Delsarte–Yudin bounds for 140 particles on the sphere S⁶ with the softened repulsion 1/(r² + 0.3)²

N = 140 classical particles lie on the unit sphere in ℝ⁷, and r is the chord between two. The energy E sums 1/(r² + 0.3)² over all 9730 pairs, and E₀ is its minimum.

Bounds are rounded outwards (lower ones down, upper ones up). Gaps come from the printed bounds.

With t = x·y = 1 − r²/2, a pair has f(t) = 1/(2.3 − 2t)². The zonal polynomials of S⁶ are P₁ = t, P₂ = (7t² − 1)/6, P₃ = (3t³ − t)/2, P₄ = (33t⁴ − 18t² + 1)/16, P₅ = (143t⁵ − 110t³ + 15t)/48, P₆ = (143t⁶ − 143t⁴ + 33t² − 1)/32, … By the addition theorem, each structure factor S_k = 1 + (1/70) Σ_pairs P_k(t) is a sum of squares. For h = Σ c_k P_k,
E = 9800 c₀ − 70 h(1) + Σ_pairs (f − h) + 70 Σ_(k≥1) c_k S_k,
so E₀ ≥ 9800 c₀ − 70 h(1) if h ≤ f and c₁, c₂, … ≥ 0.

Where should h touch f? The uniform moments are ⟨t^j⟩ = 0, 1/7, 0, 1/21, 0, 5/231, 0, … If S₁ to S_m vanished, a particle's 139 partners would have Σ t^j = 140⟨t^j⟩ − 1 = −1, 19, −1, 17/3, −1, 67/33, −1, … up to j = m. Rule m, the Gauss or Radau quadrature for these sums, puts w partners at each root t of a polynomial. As f's derivatives are nonnegative, its Hermite interpolant there is an h ≤ f. Each has c_k ≥ 0, and proves E₀ ≥ 70 Σ w f. The last column is the rule's own 1 + Σ w P_(m+1)(t), which no real configuration can make negative. All entries are calculated from the unrounded t and w.
m | polynomial | t (w) | f(t) | lower bound | S_(m+1)
1 | 139t + 1 | −0.007 (139) | 0.1867 | 1816 | −22
2 | (t + 1)(23t − 3) | −1 (16.92), 3/23 (122.08) | 0.05408, 0.2405 | 2119 | −23
3 | 22t² + t − 3 | −0.393 (66.58), 0.347 (72.42) | 0.1050, 0.3879 | 2456 | −6.3
4 | (t + 1)(27t² − 4t − 3) | −1 (3.57), −0.267 (78.64), 0.416 (56.79) | 0.05408, 0.1244, 0.4634 | 2540.8 | −5.9
5 | 45t³ + 9t² − 13t − 1 | −0.612 (24.3), −0.075 (74.76), 0.487 (39.94) | 0.08048, 0.1667, 0.5687 | 2599.4 | −0.96
6 | (t + 1)(99t³ + 9t² − 27t − 1) | −1 (0.63), −0.552 (29.62), −0.037 (71.4), 0.498 (37.36) | 0.05408, 0.08631, 0.1775, 0.5877 | 2605.31 | 1.4
At m = 7, 33t⁴ + 66t³ − 18t − 1 has a root outside (−1, 1). Rule 6 has S₈ = 4.3, S₉ = −0.56, S₁₀ = −0.078, S₁₁ = 0.83, S₁₂ = 2.1.

For an explicit h of degree 5, round the nodes to −0.6, −0.6, −0.1, −0.1, 0.5, 0.5 (doubled where h is tangent). Calculated unrounded and shown to 5 decimals, f's divided differences are
order 0: 0.08163, 0.08163, 0.16, 0.16, 0.59172, 0.59172
order 1: 0.09329, 0.15673, 0.256, 0.71953, 1.82066
order 2: 0.12688, 0.19853, 0.77254, 1.83523
order 3: 0.1433, 0.52183, 1.77114
order 4: 0.34412, 1.13574
order 5: 0.71965
h = 0.08163 + 0.09329(t + 0.6) + 0.12688(t + 0.6)² + 0.1433(t + 0.6)²(t + 0.1) + 0.34412(t + 0.6)²(t + 0.1)² + 0.71965(t + 0.6)²(t + 0.1)²(t − 0.5)
= 0.18839 + 0.31561t + 0.36404t² + 0.5603t³ + 0.99181t⁴ + 0.71965t⁵
= 0.28762 + 0.61141 P₁ + 0.77574 P₂ + 0.74258 P₃ + 0.48088 P₄ + 0.24156 P₅.
Here f − h = (t + 0.6)²(t + 0.1)²(t − 0.5)² f⁽⁶⁾(ξ)/720 ≥ 0, h(1) = 3.13979 and E₀ ≥ 2598.

Rule 6 violates S₉ ≥ 0. Linear programs go further, with h ≤ f proved in interval arithmetic.
degree | k > 6 held at S_k ≈ 0 | nearest shells t (w) with w ≥ 0.01, uncertified | lower bound | next S_k ≤ −0.002 (k ≤ 22) | seconds
9 | 9 | −0.542 (29.95), −0.033 (70.84), 0.498 (37.2) | 2605.55 | S₁₀ = −0.63 | 0.07
10 | 9, 10 | −0.436 (19.5), −0.022 (68), 0.5 (36.8) | 2606.02 | – | 0.08

The best of 875 numerical descents has, numerically, 19 kinds of site, with t from −0.999 to 0.595. Its verified energy gives 2606.02 ≤ E₀ ≤ 2610.74. Random positions average 2957.1, so the correlation energy (the amount that the upper bound saves) is 346.4. Relative to the correlation energy, the gap is 229% at degree 1, 142% at 2, 45% at 3, 20% at 4, 3.3% at 5, 1.6% at 6, 1.5% at 9 and 1.4% at 10.

Of the remaining gap of 4.72, Σ (f − h) supplies 34.6% (all shares are uncertified, and from unrounded values). Here the trial's pairs are assigned to the relaxed optimum's nearest shell in t:
r | partners, relaxed | partners, trial | share of gap
1.000 | 36.8 | 37.14 | 29.0%
1.430 | 68.0 | 70.99 | 4.3%
1.695 | 19.5 | 17.43 | 0.2%
1.805 | 14.3 | 12.97 | 0.9%
2.000 | 0.45 | 0.47 | 0.2%
The S_k supply 65.4%. Forbidding P_k at degree 10 adds the last column to the relative gap. A 0 means zero within the solvers' tolerance.
k | c_k | relaxed S_k | trial S_k | share of gap | loss
1 | 0.619 | 0 | 4.6×10⁻⁶ | under 0.1% | 479%
2 | 0.805 | 0 | 0.00028 | 0.3% | 203%
3 | 0.776 | 0 | 0.0021 | 2.5% | 117%
4 | 0.566 | 0 | 0.015 | 12.3% | 38%
5 | 0.300 | 0 | 0.045 | 19.9% | 15%
6 | 0.0875 | 0 | 0.19 | 24.9% | 1.1%
7 | 0 | 1.6 | 1.4 | 0% | 0
8 | 0 | 3.6 | 3.4 | 0% | 0
9 | 0.0172 | 0 | 0.10 | 2.6% | 0.16%
10 | 0.0169 | 0 | 0.11 | 2.9% | 0.14%

No slack term can exceed the gap, so a ground state has every r ≥ 0.23 (by interval bounds on the last f − h; the trial's least is 0.900) and S₁ ≤ 4.72/(70c₁) ≤ 0.11, or |Σx| ≤ 4.0.